Bounds on ground-state correlations in the Hubbard model on the distorted diamond chain at n = 1

Spin-½ electrons move on an infinite one-dimensional lattice with sites A, B and C in each cell. Each cell's bonds, with the far end's cell offset in brackets, are of two types:
  α (strong sides): A–B, C–A(1), with t = 1
  β (weak sides): A–C, B–A(1), with t = 0.3
Coordination numbers are 4 for A, and 2 for B and C.

  H = −Σ_bonds t T_ij + Σ_sites (U/2) q_i²,

with T_ij = Σ_σ (c†_iσ c_jσ + h.c.) and q_i = n_i − 1. Here U = 4. There is n = 1 electron per site, and e is the ground-state energy per site. What can be proved about ⟨q(A0)²⟩ and ⟨S(A0)·S(B0)⟩, with S_i the spin at i, and about other local means, in any ground state averaged over the translations and point symmetries of H? Sites are named by position, so B1 is site B of cell 1.

Bounds and proved ranges are rounded outwards (lower ends down, upper ends up). Percentages and ratios come from the printed numbers.

Averaging also over spin rotations and the particle–hole symmetry changes none of the means bounded here. The state's expectation values (moments) have the given density, and obey four more kinds of constraint. Minimizing and maximizing a mean over all symmetric moments that do so is a semidefinite program, whose dual certifies the range.

Positivity: ⟨O†O⟩ ≥ 0 for every O on one bond, and for all linear combinations of the following. Operators are taken from windows: those of radius 0 to 4, counted in bonds, around the site A0 hold 1, 5, 7, 11 and 13 sites. The largest supplies c_i; b_i. That of radius 1 supplies S_i; {n_i, n_i²}; c_i c_i; c†_i c_j; c_i c_j; q_i c_j; S_i c_j; c†_i c_j c_j; S_i S_j; c†_i c_j c_k. Here a pair i, j is a bond; a triple i, j, k is any three connected sites; b_iσ = (2n_i,−σ − 1)c_iσ. Adjoints and all spin components are included. Positivity is also imposed for all O on the sites A0 B0 C0 A1. These involve 645 moments and give e ≥ −0.43567.

Energy: a ground state lies below every trial state. Uncorrelated sites, filled at random so as to minimize just the on-site terms, have energy 0. A Hartree–Fock state (local spins up to 0.44, a net spin of 0.17 per site) gives e ≤ −0.34339. Matrix-product states of bond dimension 16 and 40 give e ≤ −0.42582 and −0.42585, the last with Sᶻ = 1/2 per cell. So the moments' energy is held below −0.42585.

Stationarity: ⟨[H, O]⟩ = 0 for every number-conserving O. A search among O of low degree gave 36 independent equations with no new moments, raising the bound to −0.43231. Of four simple examples, the three most violated without stationarity follow. We write P_ij = c†_i↑ c†_i↓ c_j↓ c_j↑ + h.c., X_ij = Σ_σ (c†_iσ c_jσ + h.c.)(n_i,−σ − ½), Y_ij = Σ_σ (c†_iσ c_jσ + h.c.)(n_i,−σ − n_j,−σ)², S_ij = ½ c†_i σ c_j + h.c. (σ being the Pauli matrices) and R_kij = c†_k↑ c†_k↓ (c_i↓ c_j↑ + c_j↓ c_i↑) + h.c.
O = Σ_σ (n_i,−σ − ½) c†_iσ c_jσ − h.c., with i = A1, j = B1, gives after merging equivalent terms
  −1 + 2⟨q(A1)²⟩ − ⟨q(A1) q(B1)⟩ + 4⟨S(A1)·S(B1)⟩ + 2⟨P(A1,B1)⟩ + 2⟨Y(A1,B1)⟩ + 0.3⟨X(A1,A2)⟩ − 0.15⟨q(A1) T(B1,C1)⟩ + 0.6⟨S(A1)·S(B1,C1)⟩ + 0.3⟨R(A1,B1,C1)⟩ − 0.15⟨q(A1) T(B0,B1)⟩ + 0.6⟨S(A1)·S(B0,B1)⟩ + 0.3⟨R(A1,B0,B1)⟩ − 0.5⟨q(A1) T(C0,B1)⟩ + 2⟨S(A1)·S(C0,B1)⟩ + ⟨R(A1,C0,B1)⟩ = 0.
Without stationarity, the moments found at the lowest and highest ⟨q(A0)²⟩ make it −0.55 and 0.52.
O = Σ_σ (n_i,−σ − ½) c†_iσ c_jσ − h.c., with i = B1, j = A1, gives after merging equivalent terms
  −1 + 2⟨q(B1)²⟩ − ⟨q(A1) q(B1)⟩ + 4⟨S(A1)·S(B1)⟩ + 2⟨P(A1,B1)⟩ + 2⟨Y(A1,B1)⟩ + 0.3⟨X(B1,C1)⟩ + 0.3⟨X(B1,B0)⟩ + ⟨X(C0,B1)⟩ − 0.15⟨q(B1) T(A1,A2)⟩ + 0.6⟨S(B1)·S(A1,A2)⟩ + 0.3⟨R(B1,A1,A2)⟩ = 0.
From the best trial state's unrounded means these terms are about −1.0000, 0.2359, 0.0977, −1.5452, 0.1953, 1.9046, 0.0112, 0.0002, 0.0958, 0.0049, −0.0103 and 0.0099, which cancel to four decimals. Without stationarity, the moments found at the lowest and highest ⟨q(A0)²⟩ make it −0.50 and 0.39.
O = Σ_σ (n_i,−σ − ½) c†_iσ c_jσ − h.c., with i = A1, j = C1, gives after merging equivalent terms
  −0.3 + 0.6⟨q(A1)²⟩ − 0.3⟨q(A1) q(C1)⟩ + 1.2⟨S(A1)·S(C1)⟩ + 0.6⟨P(A1,C1)⟩ + 2⟨Y(A1,C1)⟩ + ⟨X(A1,A2)⟩ − 0.5⟨q(A1) T(B1,C1)⟩ + 2⟨S(A1)·S(B1,C1)⟩ + ⟨R(A1,B1,C1)⟩ − 0.15⟨q(A1) T(B0,C1)⟩ + 0.6⟨S(A1)·S(B0,C1)⟩ + 0.3⟨R(A1,B0,C1)⟩ − 0.5⟨q(A1) T(C0,C1)⟩ + 2⟨S(A1)·S(C0,C1)⟩ + ⟨R(A1,C0,C1)⟩ = 0.
Without stationarity, the moments found at the lowest and highest ⟨q(A0)²⟩ make it −0.10 and 0.12.

Stability: the state is a ground state of H − μN for some chemical potential μ, so ⟨O†[H − μN, O]⟩ ≥ 0. This is imposed for linear combinations of one-site operators from the window of radius 1. Particle–hole symmetry allows μ = 0, so they may add or remove particles. For Hermitian O it is the sum rule ⟨[O, [H, O]]⟩ ≥ 0:
  O = q(A0) gives 2⟨T(A0,B0)⟩ + 0.6⟨T(A0,C0)⟩ ≥ 0.

The table has the proved ranges as constraints are added, and then as some are weakened again.
constraints | ⟨q(A0)²⟩ | ⟨S(A0)·S(B0)⟩ | seconds
single bonds and energy | 0.0180 to 0.6344 | −0.7365 to 0.0310 | <0.1
positivity and energy | 0.1556 to 0.2651 | −0.4123 to −0.3361 | 3
+ stationarity | 0.2006 to 0.2200 | −0.3914 to −0.3545 | 3
+ stability | 0.2006 to 0.2200 | −0.3914 to −0.3545 | 3
all four, with the mean-field ceiling −0.34339 | 0.1582 to 0.2962 | −0.3951 to −0.1831 | 3
no energy ceiling | 0.0000 to 0.3206 | −0.3951 to 0.2500 | 3
no energy ceiling and no stability | 0.0000 to 1.0000 | −0.3953 to 0.2500 | 3
For ⟨q(A0)²⟩, stationarity narrows the range by 82%. With no ceiling it is 17 times as wide, and there stability cuts 68% of the range. For ⟨S(A0)·S(B0)⟩, stationarity narrows the range by 52%. With no ceiling it is 17 times as wide.

With all constraints, the proved ranges are these, beside uncertified values.
mean | bonds apart | proved range | best trial state | mean field
⟨q(A0)²⟩ | 0 | 0.2006 to 0.2200 | 0.2049 | 0.2196
⟨q(B0)²⟩ | 0 | 0.114 to 0.128 | 0.118 | 0.118
⟨T(A0,C0)⟩ | 1 | 0.100 to 0.277 | 0.143 | 0.218
⟨T(A0,B0)⟩ | 1 | 1.003 to 1.053 | 1.037 | 0.905
⟨S(A0)·S(B0)⟩ | 1 | −0.3914 to −0.3545 | −0.3863 | −0.2404
⟨S(A0)·S(C0)⟩ | 1 | −0.153 to 0.089 | −0.059 | −0.168
⟨S(C0)·S(B1)⟩ | 2 | 0.124 to 0.199 | 0.193 | 0.193
⟨S(B0)·S(C0)⟩ | 2 | −0.251 to 0.165 | 0.112 | 0.192
⟨S(B0)·S(C1)⟩ | 2 | −0.662 to 0.250 | 0.103 | 0.191
⟨S(B0)·S(B1)⟩ | 2 | −0.284 to 0.194 | 0.111 | 0.191
⟨q(A0) q(B0)⟩ | 1 | −0.1023 to −0.0931 | −0.0976 | −0.1023
⟨q(A0) q(C0)⟩ | 1 | −0.021 to 0.009 | −0.003 | −0.006
⟨q(C0) q(B1)⟩ | 2 | −0.025 to −0.004 | −0.013 | −0.007
⟨q(B0) q(B1)⟩ | 2 | −0.035 to 0.031 | −0.001 | −0.0003
⟨q(B0) q(C1)⟩ | 2 | −0.120 to 0.117 | −0.00002 | −0.00001
⟨P(A0,B0)⟩ | 1 | 0.0934 to 0.1015 | 0.0976 | 0.1023

The sign of the spin correlation is antiferromagnetic for ⟨S(A0)·S(B0)⟩, and ferromagnetic for ⟨S(C0)·S(B1)⟩, and left open for ⟨S(A0)·S(C0)⟩, ⟨S(B0)·S(C0)⟩, ⟨S(B0)·S(C1)⟩ and ⟨S(B0)·S(B1)⟩. The ranges prove, for instance, ⟨q(A0)²⟩ > ⟨q(B0)²⟩, ⟨T(A0,B0)⟩ > ⟨T(A0,C0)⟩, ⟨S(A0)·S(C0)⟩ > ⟨S(A0)·S(B0)⟩ and ⟨q(A0) q(C0)⟩ > ⟨q(A0) q(B0)⟩. They exclude the mean-field value of ⟨T(A0,B0)⟩, ⟨S(A0)·S(B0)⟩, ⟨S(A0)·S(C0)⟩, ⟨S(B0)·S(C0)⟩ and ⟨P(A0,B0)⟩. The energy itself is known to 1.5% of the 0.42585 gained over the uncorrelated sites: −0.43231 ≤ e ≤ −0.42585.